Proving the ground-state spin of a ligand-centred triangle of ions of spin 1/2, 1 and 1, with an extra electron as the hopping varies

The cluster has seven orbitals and 10 electrons, with model parameters in eV:
- ion A: orbital d₁ at ε = 2; U = 3
- ions B and C: orbitals d₁ and d₂ at ε = 0; U = 3, J = 0.5
- ligand L: orbitals x and y at ε = 0; no interaction
Each atom has Σ εᵢnᵢ + U Σ nᵢ↑nᵢ↓, plus Kanamori's (U − 5J/2)nᵢnⱼ − 2J Sᵢ·Sⱼ + J(c†ᵢ↑c†ᵢ↓cⱼ↓cⱼ↑ + h.c.) for each pair of its orbitals. The hopping −t Σσ (c†ᵢσ cⱼσ + h.c.) has t = 0.8 for A(d₁)–L(x); t = −0.4 for B(d₁)–L(x) and C(d₁)–L(x); t = 0.69 for B(d₁)–L(y); t = −0.69 for C(d₁)–L(y).

Let H(λ) be this Hamiltonian with every hopping multiplied by λ. E(S) is the finite model's lowest energy with 10 electrons and total spin S. Which spin is lowest at each point of 0.8 ≤ λ ≤ 2?

Lower bounds are rounded down, intervals where the spin is proved are rounded inwards, and those that contain a crossing outwards. Percentages come from the printed intervals.

Values on a grid prove nothing in between, but each E is a minimum of functions linear in λ, and so is concave. It therefore lies above the chord through any two lower bounds, between their points, and below the straight line ⟨H(λ)⟩ of any one trial state, whose slope is that state's hopping energy per unit λ. The lower bounds below come from verified Cholesky factorizations (the numbers of multiplets are 210 for S = 1 and 35 for S = 2; 0.2 s in all), and the lines from the lowest state at each point, rounded upwards.

λ | E(1) ≥ | line above E(1) | E(2) ≥ | line above E(2) | other spins ≥
0.8 | 9.7730 | 10.2292 − 0.5701λ | 9.7609 | 10.2282 − 0.5839λ | 9.7735
1 | 9.6443 | 10.3617 − 0.7173λ | 9.6311 | 10.3435 − 0.7123λ | 9.6457
1.2 | 9.4858 | 10.5278 − 0.8681λ | 9.4766 | 10.4738 − 0.8308λ | 9.4894
1.35 | 9.3469 | 10.6755 − 0.984λ | 9.3458 | 10.5786 − 0.9131λ | 9.3533
1.38 | 9.3171 | 10.7075 − 1.0075λ | 9.3181 | 10.6001 − 0.9288λ | 9.3242
1.5 | 9.1905 | 10.8438 − 1.1021λ | 9.2030 | 10.6875 − 0.9895λ | 9.2012
1.7 | 8.9542 | 11.0987 − 1.2614λ | 8.9956 | 10.8364 − 1.0827λ | 8.9738
2 | 8.5401 | 11.5347 − 1.4972λ | 8.6519 | 11.0618 − 1.2049λ | 8.5812

The lines above E(1) from λ = 1.7 and 2 meet at λ ≈ 1.84902, at a height of 8.7663. The nearest rival chord, under the other spins, is at 8.7788 there and clears both ends too, so S = 1 on that whole interval. Between λ = 1.5 and 1.38, the chord under E(2) minus the line 10.8438 − 1.1021λ above E(1) goes from 0.01235 to −0.004802, which gives S = 1 from 1.5 down to 1.414. The points were chosen one at a time, each near the middle of a long stretch that was still open. Using every interval's chords and the lines from its two ends, they decide this much:

point added | proved | share of the range left open
0.8 and 2 | S = 2 on (0.8, 0.82); S = 1 on (1.92, 2) | 92%
1.5 | S = 2 on (0.8, 0.84); S = 1 on (1.47, 1.57) and (1.85, 2) | 76%
1.2 | S = 2 on (0.8, 0.88) and (1.13, 1.25); S = 1 on (1.44, 1.57) and (1.85, 2) | 60%
1.7 | S = 2 on (0.8, 0.88) and (1.13, 1.25); S = 1 on (1.44, 2) | 37%
1 | S = 2 on (0.8, 1.25); S = 1 on (1.44, 2) | 16%
1.35 | S = 2 on (0.8, 1.357); S = 1 on (1.391, 2) | 2.8%
1.38 | S = 2 on (0.8, 1.362); S = 1 on (1.369, 2) | 0.58%

The quintet and the triplet cross somewhere in 1.362 ≤ λ ≤ 1.369. At λ = 1.38 their lines' slopes are −0.9288 and −1.0075, so raising λ favours the triplet.